Raising a 2-RDM bound without knowing the answer: 11 electrons in 8 orbitals of VF₂O₂²⁻

VF₂O₂²⁻, tetrahedral at the metal. Bond lengths in Å: V–O4, V–O5 1.66. We keep 11 electrons in 8 delocalized ROHF/def2-SVP orbitals of the doublet, named by their main parts, and freeze the other 48. Filled in the mean field: 1 = p(F2), 2 = p(O4) − p(O5), 3 = πx(V–O4) − πx(V–O5), 4 = πx(V–O4) + πx(V–O5), 5 = p(O4) + p(O5). Half filled: 6 = d(V). Empty: 7 = dxy(V), 8 = dxz(V).

H = Σ h_pq E_pq + ½ Σ (pq|rs)(E_pq E_rs − δ_qr E_ps), where E_pq = a_p†a_q + b_p†b_q, and a and b annihilate up and down electrons. Our bounds are for this finite model, defined by these rounded integrals, with h_pq = h_qp, (pq|rs) = (qp|rs) = (rs|pq) and all others zero. Repulsion integrals under 5 were replaced by their mean field. All energies are in millihartree.
h11 = −2897, h22 = −3430, h33 = −3409, h44 = −3361, h55 = −3356, h66 = −3311, h77 = −3287, h88 = −3204, h12 = −2, h14 = −2, h16 = −46, h18 = −118, h26 = −60, h37 = −19, h46 = 10, h48 = −7, h57 = −10, h68 = 5
(11|11) = 823, (11|22) = 196, (11|33) = 202, (11|44) = 194, (11|55) = 188, (11|66) = 301, (11|77) = 280, (11|88) = 308, (22|22) = 428, (22|33) = 397, (22|44) = 395, (22|55) = 435, (22|66) = 344, (22|77) = 359, (22|88) = 342, (33|33) = 425, (33|44) = 422, (33|55) = 404, (33|66) = 350, (33|77) = 380, (33|88) = 352, (44|44) = 423, (44|55) = 404, (44|66) = 325, (44|77) = 353, (44|88) = 332, (55|55) = 453, (55|66) = 307, (55|77) = 335, (55|88) = 310, (66|66) = 754, (66|77) = 615, (66|88) = 662, (77|77) = 605, (77|88) = 577, (88|88) = 640
(18|18) = 21, (23|23) = 14, (24|24) = 15, (25|25) = 222, (26|26) = 16, (27|27) = 5, (28|28) = 5, (34|34) = 208, (35|35) = 16, (36|36) = 5, (37|37) = 78, (38|38) = 23, (45|45) = 15, (47|47) = 44, (48|48) = 35, (56|56) = 6, (67|67) = 24, (68|68) = 15, (78|78) = 28
(11|12) = 9, (11|14) = −9, (11|16) = −22, (11|18) = −72, (11|26) = 15, (11|37) = −39, (11|46) = −5, (11|48) = 25, (11|57) = 5, (22|16) = 6, (22|18) = 18, (22|26) = −9, (22|37) = 33, (22|48) = −20, (33|16) = 7, (33|18) = 19, (33|26) = −5, (33|37) = 39, (33|48) = −27, (44|16) = 7, (44|18) = 16, (44|26) = −9, (44|37) = 51, (44|48) = −31, (55|16) = 5, (55|18) = 15, (55|26) = −18, (55|37) = 52, (55|48) = −34, (66|12) = −7, (66|14) = 11, (66|16) = 17, (66|18) = 54, (66|26) = 69, (66|37) = −123, (66|48) = 87, (77|12) = −6, (77|14) = 8, (77|16) = 16, (77|18) = 44, (77|26) = 43, (77|37) = −99, (77|48) = 55, (88|12) = −6, (88|14) = 10, (88|16) = 14, (88|18) = 49, (88|26) = 54, (88|37) = −103, (88|48) = 79
(16|18) = 5, (18|26) = 6, (18|37) = −12, (18|48) = 9, (23|45) = 14, (23|58) = −5, (24|35) = 15, (24|57) = 6, (25|34) = 186, (25|38) = −55, (25|47) = 80, (25|56) = −33, (25|78) = −35, (26|37) = −26, (26|48) = 18, (27|45) = 6, (27|67) = 5, (34|38) = −59, (34|47) = 88, (34|56) = −27, (34|78) = −41, (35|57) = 6, (36|67) = −9, (37|48) = −47, (38|47) = −30, (38|56) = 9, (45|58) = −5, (47|56) = −13, (47|78) = −13

We want a good lower bound on the energy E of the lowest doublet, and will compare with a trial state only at the end. The variational 2-RDM (two-electron reduced density matrix) lower bound, or bootstrap, is a semidefinite program. Its unknowns are the one- and two-body moments (expectation values), and it minimizes ⟨H⟩ under conditions that the true state meets. The moments that it finds, the minimizer, need not be those of any state. They can be taken real, and averaged over spin rotations and the changes of orbitals' signs that leave H unchanged. For an open shell, averaging over rotations makes the program smaller but the bound weaker. We start with the sum rules ⟨N⟩ = 11, ⟨E_pq N⟩ = 11⟨E_pq⟩ and ⟨S²⟩ = ¾, and with ⟨O†O⟩ ≥ 0 for every O that removes two electrons (the P condition), adds two (Q) or moves one (G). At each step we try further conditions, going on to larger ones, up to a limit, if none gains much. We shortlist them by their results, and from that list keep the cheapest that gains at least half as much as the best.

For orbital 1, say, n1 = E11, m1 = 2 − n1, q1 = n1 − 1, S1 is its spin, and z1, s1 and d1 project on zero, single and double occupation. Numbers are computed in floating point unless they are called proved. Proved bounds are rounded outwards. Unproved energies and gains can be off by 1 in their last digit, as we round them so that they add up. Working uses the printed numbers, an expectation value given without working uses the unrounded moments, and a 0 may be a small number rounded.

Step 1. P, Q and G give −18493.878. We show a few of the moments, rounded, in units of 10⁻⁴.
moment | meaning | minimizer
n7 | electrons in dxy(V) | 473
m3 | holes in orbital 3 | 377
n8 | electrons in dxz(V) | 185
m3n7 | holes in orbital 3 times electrons in dxy(V) | 620
n7n8 | electrons in dxy(V) times electrons in dxz(V) | 208
m4n8 | holes in orbital 4 times electrons in dxz(V) | 193
S3·S6 | spin correlation of orbital 3 and d(V) | −103
S3·S7 | spin correlation of orbital 3 and dxy(V) | −64
S3·S4 | spin correlation of orbital 3 and orbital 4 | −52
E73² | a pair from orbital 3 to dxy(V) | −1824
E73E84 | electrons from orbital 3 to dxy(V) and from orbital 4 to dxz(V) | 1313
E73 | an electron from orbital 3 to dxy(V) | −914

Erdahl's T1 condition is ⟨O†O + OO†⟩ ≥ 0 for any sum O of products of three annihilators. The three-body terms cancel. T2 is like T1, but for products of a creator followed by two annihilators. The negative eigenvalues of the whole T1 matrix, over spin orbitals, add up to −393 in those units, with most weight on products of the orbitals 367 (17%), 467 (15%), 368 (12%) and 377 (9%). Those of T2 add up to −1721, led by 7†38 (6%), 3†37 (6%), 3†36 (5%) and 6†37 (5%).

To find the numbered tests, we scan thousands of simple inequalities at the minimizer, and pick a few that it breaks, favouring short ones with a large estimated gain.

(1) X = n7 − m3, the electrons in orbital 3 and dxy(V) less 2, takes integer values, so X² ≥ X.
⟨X⟩ = ⟨n7 − m3⟩ = 473 − 377 = 96
⟨X²⟩ = ⟨m3 + n7 + 2 z3 + 2 d7 − 2 m3n7⟩ = 377 + 473 + 2(94) + 2(125) − 2(620) = 48
⟨½X(X − 1)⟩ = ½(48) − ½(96) = −24, which is impossible.

(2) This tests the amplitude for moving an electron from orbital 3 to dxy(V) with the T2 operators u = E67a3, v = E63a3 and w = E67a7, writing (u,v) for ⟨u†v + vu†⟩.
(u,u) = ⟨½ m3 + ½ n7 + ½ m3q6 − ½ m3n7 − ½ q6n7 − 2 S6·S7⟩ = ½(377) + ½(473) + ½(−89) − ½(620) − ½(−90) − 2(51) = 13.5
(v,v) = ⟨½ − ½ m3 − ½ q6 + z3 + ½ m3q6⟩ = 5000 − ½(377) − ½(−52) + 94 + ½(−89) = 4887
(w,w) = ⟨½ + ½ q6 − ½ n7 + d7 − ½ q6n7⟩ = 5000 + ½(−52) − ½(473) + 125 − ½(−90) = 4907.5
(u,v) = ⟨½ E73 − ½ E73m3 + ½ E63E76⟩ = ½(−914) − ½(108) + ½(1781) = 379.5
(u,w) = ⟨−½ E73 + ½ E73n7 − ½ E73q6 − ½ E63E76⟩ = −½(−914) + ½(125) − ½(9) − ½(1781) = −375.5
(v,w) = ⟨½ E73²⟩ = ½(−1824) = −912
For O = 15u − v + w, (O,O) = 225(13.5) + 4887 + 4907.5 − 30(379.5) + 30(−375.5) − 2(−912) = −7994, which is impossible.

Braces limit O to some orbitals. Three sets in braces give the orbitals for each of O's three factors. Doublet or quartet limits O to that spin. We can ask that a few orbitals have a positive reduced density matrix, with only the electron numbers and spins that the other orbitals can complete. Its higher moments are new unknowns, shared with any other condition on those orbitals.
A condition's cost is its number of Lagrange multipliers: one for an equation or inequality, and r(r + 1)/2 for each spin block with r rows, which makes 6304 for P, Q and G. Its least eigenvalue is that of its matrix at the current minimizer, in the moments' units, with a row for each distinct product of operators. Its gain is the rise in the bound when we add it and solve again. A density matrix has a row for each allowed state. Higher moments are chosen to make the least eigenvalue as large as possible, even where kept conditions share them.
To search for good orbitals for a type of condition, we estimate the gains of many choices, solve with up to three of the most promising, and list the best. Other candidates may just take the orbitals of a numbered test. In all we solve with 10 conditions, and list 7.
condition | cost | least eigenvalue | gain
density matrix of {3,7} | 15 | −3.0 | 0.042
(1) for every choice of orbitals | 28 | – | 0.051
T1 on {6}{3,4,7,8}{3,4,7,8} | 157 | −44 | 0.437
T1 on {2,3,6,7} | 220 | −33 | 0.211
quartet T2 on {3,4,6,7} | 300 | −7.4 | 0.059
(2) for every choice of orbitals | 336 | – | 0.047
T2 on {1,3,4,7,8}†{6}{3,4,7} | 585 | −40 | 0.268
We keep T1 on {6}{3,4,7,8}{3,4,7,8}, and the bound rises to −18493.441.

Step 2. From here on we mostly pick moments that have changed a lot, or that a test below depends on.
moment | meaning | last minimizer | minimizer
m3 | holes in orbital 3 | 377 | 358
s6 | d(V) singly occupied | 9929 | 9946
S6·S7 | spin correlation of d(V) and dxy(V) | 51 | 24
S6·S8 | spin correlation of d(V) and dxz(V) | 8 | −1
E62E73 | electrons from orbital 2 to d(V) and from orbital 3 to dxy(V) | 573 | 599

The negative eigenvalues of T1 add up to −211, led by 377 (21%), 266 (14%), 466 (7%) and 477 (5%). Those of T2 add up to −1052, led by 7†38 (7%), 3†37 (7%), 3†36 (4%) and 6†67 (3%).

(3) X = m2 − q6, or 3 less the electrons in orbital 2 and d(V), takes integer values, so X² ≥ X.
⟨X⟩ = ⟨m2 − q6⟩ = 49 − (−39) = 88
⟨X²⟩ = ⟨1 + m2 + 2 z2 − s6 − 2 m2q6⟩ = 10000 + 49 + 2(2) − 9946 − 2(27) = 53
⟨½X(X − 1)⟩ = ½(53) − ½(88) = −17.5, which is impossible.

(4) While orbital 3 holds one electron, the other orbitals have spin 0 or 1, to make ½ in all. Then S3·S = ½(S² + S3² − (S − S3)²) is ¾ or −¼. So S3·S ≥ −¼ s3.
⟨S3·S⟩ = ⟨¾ s3 + S1·S3 + S2·S3 + S3·S4 + S3·S5 + S3·S6 + S3·S7 + S3·S8⟩ = ¾(175) + 0 + 0 + (−50) + 0 + (−92) + (−70) + 19 ≈ −62
⟨¼ s3 + S3·S⟩ = ¼(175) + (−62) = −18.25, which is impossible.

We solve with 13 conditions, and list 9.
condition | cost | least eigenvalue | gain
(3) alone | 1 | – | 0.055
(4) alone | 1 | – | 0.017
(4) for every choice of orbitals | 8 | – | 0.017
density matrix of {2,6} | 15 | −2.4 | 0.057
T1 on {4,6}{2,4,6}{2,6,8} | 146 | −11 | 0.096
T2 on {3,7}†{2,6,7}{2,6,7} | 192 | −13 | 0.034
T2 on {1,3,4,7,8}†{6}{3,4,7} | 585 | −7.9 | 0.032
density matrix of {3,4,7,8} | 847 | −0.69 | 0.497
T1 on {2,3,4,6,7} | 875 | −21 | 0.220
The last addition has cut the gain of T2 on {1,3,4,7,8}†{6}{3,4,7} from 0.268 to 0.032. We keep the density matrix of {3,4,7,8}, and the bound rises to −18492.944.

Step 3.
moment | meaning | last minimizer | minimizer
q6 | excess electrons in d(V) | −39 | 8
s6 | d(V) singly occupied | 9946 | 9989
S3·S6 | spin correlation of orbital 3 and d(V) | −92 | −61
E72E76 | electrons from orbital 2 to dxy(V) and from d(V) to dxy(V) | −261 | −365
E84E37 | electrons from orbital 4 to dxz(V) and from dxy(V) to orbital 3 | −263 | −253

The negative eigenvalues of T1 add up to −162, led by 667 (23%), 668 (14%), 466 (12%) and 266 (11%). Those of T2 add up to −749, led by 3†66 (6%), 6†67 (5%), 7†66 (5%) and 6†36 (4%).

(5) An orbital that is empty or doubly occupied acts as a spin ½ (Anderson's pseudospin), which adding a pair flips. W = ¼[(n3 − 1)(n6 − 1) − (E36² + E63²)] is a product of the pseudospins of orbital 3 and d(V). It is ¼ or −¾ if neither is singly occupied, and otherwise 0. So W ≤ ¼(1 − s6).
⟨¼(1 − s6) − W⟩ = ⟨¼ − ¼ q6 − ¼ s6 + ¼ m3q6 + ½ E63²⟩ = 2500 − ¼(8) − ¼(9989) + ¼(−20) + ½(−2) = −5.25, which is impossible.

Three-positivity is ⟨O†O⟩ ≥ 0 for every O with terms of degree one and three, with the three-body moments as new unknowns.
We solve with 14 conditions, and list 10.
condition | cost | least eigenvalue | gain
(5) alone | 1 | – | 0.022
density matrix of {3,6} | 15 | −2.5 | 0.030
T2 on {2,3,6,7}†{2,6}{6,7} | 484 | −24 | 0.156
T1 on {2,4,6,7,8} | 875 | −14 | 0.137
T1 on {2,3,4,6,7} | 875 | −19 | 0.146
T1 on {6,7,8}{6,7,8}{2,3,4,5,7,8} | 1081 | −14 | 0.159
three-positivity on {2,3,6} | 1094 | −9.4 | 0.091
density matrices of {2,3,6,7} and {3,4,6,7} | 1694 | −0.73 | 0.620
quartet T2 on {1,2,3,4,6,7,8}†{3,6,7,8}{4,6,7,8} | 2485 | −7.0 | 0.093
T1 on {2,3,4,6,7,8} | 2695 | −21 | 0.281
We keep the density matrices of {2,3,6,7} and {3,4,6,7}, and the bound rises to −18492.324.

Step 4.
moment | meaning | last minimizer | minimizer
s6 | d(V) singly occupied | 9989 | 9961
m3q6 | holes in orbital 3 times excess electrons in d(V) | −20 | 10
S3·S6 | spin correlation of orbital 3 and d(V) | −61 | −44
E73E26 | electrons from orbital 3 to dxy(V) and from d(V) to orbital 2 | −123 | −106
E83E65 | electrons from orbital 3 to dxz(V) and from orbital 5 to d(V) | −202 | −258

The negative eigenvalues of T1 add up to −63, led by 468 (9%), 366 (6%), 668 (6%) and 667 (6%). Those of T2 add up to −221, led by 6†68 (3%), 3†57 (3%), 7†38 (3%) and 8†68 (3%).

T2′ extends T2 by letting each of its two squares add its own single annihilators, on any of the same orbitals, to O.
We solve with 13 conditions, and list 10.
condition | cost | least eigenvalue | gain
density matrices of {1,2,3}, {1,2,4}, {1,2,5} and {1,2,6} | 416 | 0 | 0.000
density matrix of {1,4,6,8} | 847 | −0.12 | 0.031
quartet T2 on {1,3,4,7,8} | 1275 | −1.1 | 0.003
T1 on {2,3,4,6,7,8} | 2695 | −6.3 | 0.007
T1 on {6,7,8}{4,6,7,8}{1,2,3,4,5,7,8} | 3646 | −6.5 | 0.005
T1 on {1,2,3,4,6,7,8} | 6958 | −7.6 | 0.035
T1 on {3,4,6,7,8}{3,4,6,7,8}{1,2,4,5,6,7,8} | 7490 | −8.0 | 0.037
T2′ on {2,3,4,5,6,7,8}†{4,6,7}{4,6,7,8} | 8043 | −3.8 | 0.017
all of T1 | 15792 | −8.3 | 0.050
T2′ on {2,3,4,5,6,7,8}†{3,6,7,8}{3,4,6,7,8} | 19138 | −6.5 | 0.045
We keep the density matrix of {1,4,6,8}, and the bound rises to −18492.293.

We stop here, as the conditions' gains have become small next to their total so far.

How much is still missing? The bound has risen by 1.585, while the sum of T2's negative eigenvalues, in units of 10⁻⁴, has gone from −1721 to −147. But that sum can't see what T2 itself misses, so a small one doesn't mean a small gap. To know, we need an upper bound.
A configuration lists the number of electrons in each orbital. The upper bound comes from a trial state, here the lowest doublet eigenvector, at −18491.894. Its main configurations, with their weights rounded down, are 22222100 96.7%, 22022120 0.80%, 22122110 0.78%, 22112111 0.72%, 22202120 0.14%, 21122210 0.14%. So the gap was 1.984 and is now 0.399, with 80% of it closed.

These four additions cost 3545. Leaving out each addition in turn would lose 0.043, 0.372, 0.602 and 0.031. For comparison, P, Q and G would leave 0.999 with all of T1 at a cost of 15792, or 0.081 with all of T2′ at a cost of 164856.

For the member of the multiplet with Sz = S, which S₊ annihilates, instead of the average over rotations, P, Q and G alone would cost 18200 and leave an energy gap of 0.431.

For the conditions that we kept, the Lagrange multipliers write H as a constant plus terms with nonnegative expectation values (a sum-of-squares certificate, too long to print). Rounding them and the trial state, checking in exact arithmetic and rounding the result outwards proves −18492.294 ≤ E ≤ −18491.894.
Evaluating the certificate in the trial state shows where the remaining gap is, rounded so as to add up: 0.010 in P, 0.069 in Q, 0.170 in G, 0.031 in T1 on {6}{3,4,7,8}{3,4,7,8}, 0.043 in the density matrix of {3,4,7,8}, 0.068 in the density matrices of {2,3,6,7} and {3,4,6,7} and 0.008 in the density matrix of {1,4,6,8}.